Mean-field theory and entanglement in the transverse-field Ising model on a triangle

Each site has a spin ½ with Pauli matrices X, Y, Z, and a string is a product of these. Is the lowest energy of a product of single-site states also a lower bound on the lowest eigenvalue E₀?
  (a) H = 2Z₁Z₂ + 2Z₁Z₃ + 2Z₂Z₃ − 5X₁ − 5X₂ − 5X₃
  (b) H = −3Z₁Z₂ − 3Z₁Z₃ − 3Z₂Z₃ − 2X₁ − 2X₂ − 2X₃
  (c) H = −3Z₁Z₂ − 3Z₁Z₃ − 3Z₂Z₃ − 4X₁ − 4X₂ − 4X₃

Bounds are rounded outwards (lower ones down, upper ones up). Percentages come from the rounded numbers as printed.

(a) Such a product, with Bloch vectors (xᵢ, yᵢ, zᵢ), has the energy E = 2z₁z₂ + 2z₁z₃ + 2z₂z₃ − 5x₁ − 5x₂ − 5x₃. Each vector has length at most 1, so with one Lagrange multiplier for each site,
  L = 5(x₁² + z₁²) + 5(x₂² + z₂²) + 5(x₃² + z₃²) ≤ 15,
and completing the squares gives
  2E + L + 15 = 5(x₁ − 1)² + 5(x₂ − 1)² + 5(x₃ − 1)² + (1/5)(5z₁ + 2z₂ + 2z₃)² + (3/35)(7z₂ + 2z₃)² + (27/7)z₃².
So every product of single-site states, and every mixture of them, has E ≥ −(15 + 15)/2 = −15.

Now allow entanglement, and take the state (unnormalized, with Z = 1 on ↑):
  2|↑↑↑⟩ + 3|↑↑↓⟩ + 3|↑↓↑⟩ + 3|↑↓↓⟩ + 3|↓↑↑⟩ + 3|↓↑↓⟩ + 3|↓↓↑⟩ + 2|↓↓↓⟩ on sites 1, 2 and 3, with ⟨X₁⟩ = ⟨X₂⟩ = ⟨X₃⟩ = 30/31, ⟨Z₁Z₂⟩ = ⟨Z₁Z₃⟩ = ⟨Z₂Z₃⟩ = −5/31
This gives ⟨H⟩ = 2·(−5/31) + 2·(−5/31) + 2·(−5/31) − 5·(30/31) − 5·(30/31) − 5·(30/31) = −480/31 ≤ −15.4838. That is 3.2% deeper than the bound on products. So mean-field theory gives no lower bound, and every ground state is entangled.

On any set of mutually anticommuting strings P, Σ⟨P⟩² ≤ 1, because the operator Σ⟨P⟩P has the mean Σ⟨P⟩² and squares to that same number. These inequalities can be added with weights. The weighted sets
  1 × {Z₁Z₂, X₁}
  1 × {Z₁Z₃, X₃}
  1 × {Z₂Z₃, X₂}
add up to ⟨Z₁Z₂⟩² + ⟨Z₁Z₃⟩² + ⟨Z₂Z₃⟩² + ⟨X₁⟩² + ⟨X₂⟩² + ⟨X₃⟩² ≤ 3. By Cauchy–Schwarz, with each squared coupling divided by its coefficient in that sum,
  ⟨H⟩² ≤ 3·(4 + 4 + 4 + 25 + 25 + 25) = 261,
so all states have ⟨H⟩ ≥ −3√29 ≥ −16.1555.

Hence −16.1555 ≤ E₀ ≤ −15.4838, a gap of 4.3% of the trial energy's depth below the spectrum's mean (at 0). Numerically (uncertified) E₀ ≈ −15.4900, so the lower bound has over 99% of the slack.

(b) Here E = −3z₁z₂ − 3z₁z₃ − 3z₂z₃ − 2x₁ − 2x₂ − 2x₃. With
  L = 6(x₁² + z₁²) + 6(x₂² + z₂²) + 6(x₃² + z₃²) ≤ 18,
we have
  2E + L + 2 = (2/3)(3x₁ − 1)² + (2/3)(3x₂ − 1)² + (2/3)(3x₃ − 1)² + (3/2)(2z₁ − z₂ − z₃)² + (9/2)(z₂ − z₃)².
So every product of single-site states has E ≥ −(18 + 2)/2 = −10.

Now allow entanglement, and take the state:
  5|↑↑↑⟩ + |↑↑↓⟩ + |↑↓↑⟩ + |↑↓↓⟩ + |↓↑↑⟩ + |↓↑↓⟩ + |↓↓↑⟩ + 5|↓↓↓⟩ on sites 1, 2 and 3, with ⟨X₁⟩ = ⟨X₂⟩ = ⟨X₃⟩ = 3/7, ⟨Z₁Z₂⟩ = ⟨Z₁Z₃⟩ = ⟨Z₂Z₃⟩ = 6/7
This gives ⟨H⟩ = −3·(6/7) − 3·(6/7) − 3·(6/7) − 2·(3/7) − 2·(3/7) − 2·(3/7) = −72/7 ≤ −10.2857. That is 2.9% deeper than the bound on products, so the ground state is entangled.

The weighted sets
  1 × {Z₁Z₂, X₁}
  1 × {Z₁Z₃, X₃}
  1 × {Z₂Z₃, X₂}
add up to ⟨Z₁Z₂⟩² + ⟨Z₁Z₃⟩² + ⟨Z₂Z₃⟩² + ⟨X₁⟩² + ⟨X₂⟩² + ⟨X₃⟩² ≤ 3. By Cauchy–Schwarz,
  ⟨H⟩² ≤ 3·(9 + 9 + 9 + 4 + 4 + 4) = 117,
so all states have ⟨H⟩ ≥ −3√13 ≥ −10.8167.

Hence −10.8167 ≤ E₀ ≤ −10.2857, a gap of 5.2% of the trial energy's depth below the spectrum's mean (at 0). Numerically E₀ ≈ −10.2915, so the lower bound has 99% of the slack.

(c) Here E = −3z₁z₂ − 3z₁z₃ − 3z₂z₃ − 4x₁ − 4x₂ − 4x₃. With
  L = 6(x₁² + z₁²) + 6(x₂² + z₂²) + 6(x₃² + z₃²) ≤ 18,
we have
  2E + L + 8 = (2/3)(3x₁ − 2)² + (2/3)(3x₂ − 2)² + (2/3)(3x₃ − 2)² + (3/2)(2z₁ − z₂ − z₃)² + (9/2)(z₂ − z₃)².
So every product of single-site states has E ≥ −(18 + 8)/2 = −13.

Now allow entanglement, and take the state:
  7|↑↑↑⟩ + 3|↑↑↓⟩ + 3|↑↓↑⟩ + 3|↑↓↓⟩ + 3|↓↑↑⟩ + 3|↓↑↓⟩ + 3|↓↓↑⟩ + 7|↓↓↓⟩ on sites 1, 2 and 3, with ⟨X₁⟩ = ⟨X₂⟩ = ⟨X₃⟩ = 15/19, ⟨Z₁Z₂⟩ = ⟨Z₁Z₃⟩ = ⟨Z₂Z₃⟩ = 10/19
This gives ⟨H⟩ = −3·(10/19) − 3·(10/19) − 3·(10/19) − 4·(15/19) − 4·(15/19) − 4·(15/19) = −270/19 ≤ −14.2105. That is 9.3% deeper than the bound on products, so the ground state is entangled.

The weighted sets
  1 × {Z₁Z₂, X₁}
  1 × {Z₁Z₃, X₃}
  1 × {Z₂Z₃, X₂}
add up to ⟨Z₁Z₂⟩² + ⟨Z₁Z₃⟩² + ⟨Z₂Z₃⟩² + ⟨X₁⟩² + ⟨X₂⟩² + ⟨X₃⟩² ≤ 3. By Cauchy–Schwarz,
  ⟨H⟩² ≤ 3·(9 + 9 + 9 + 16 + 16 + 16) = 225,
so all states have ⟨H⟩ ≥ −15.

Hence −15 ≤ E₀ ≤ −14.2105, a gap of 5.6% of the trial energy's depth below the spectrum's mean (at 0). Numerically E₀ ≈ −14.2111, so the lower bound has over 99% of the slack.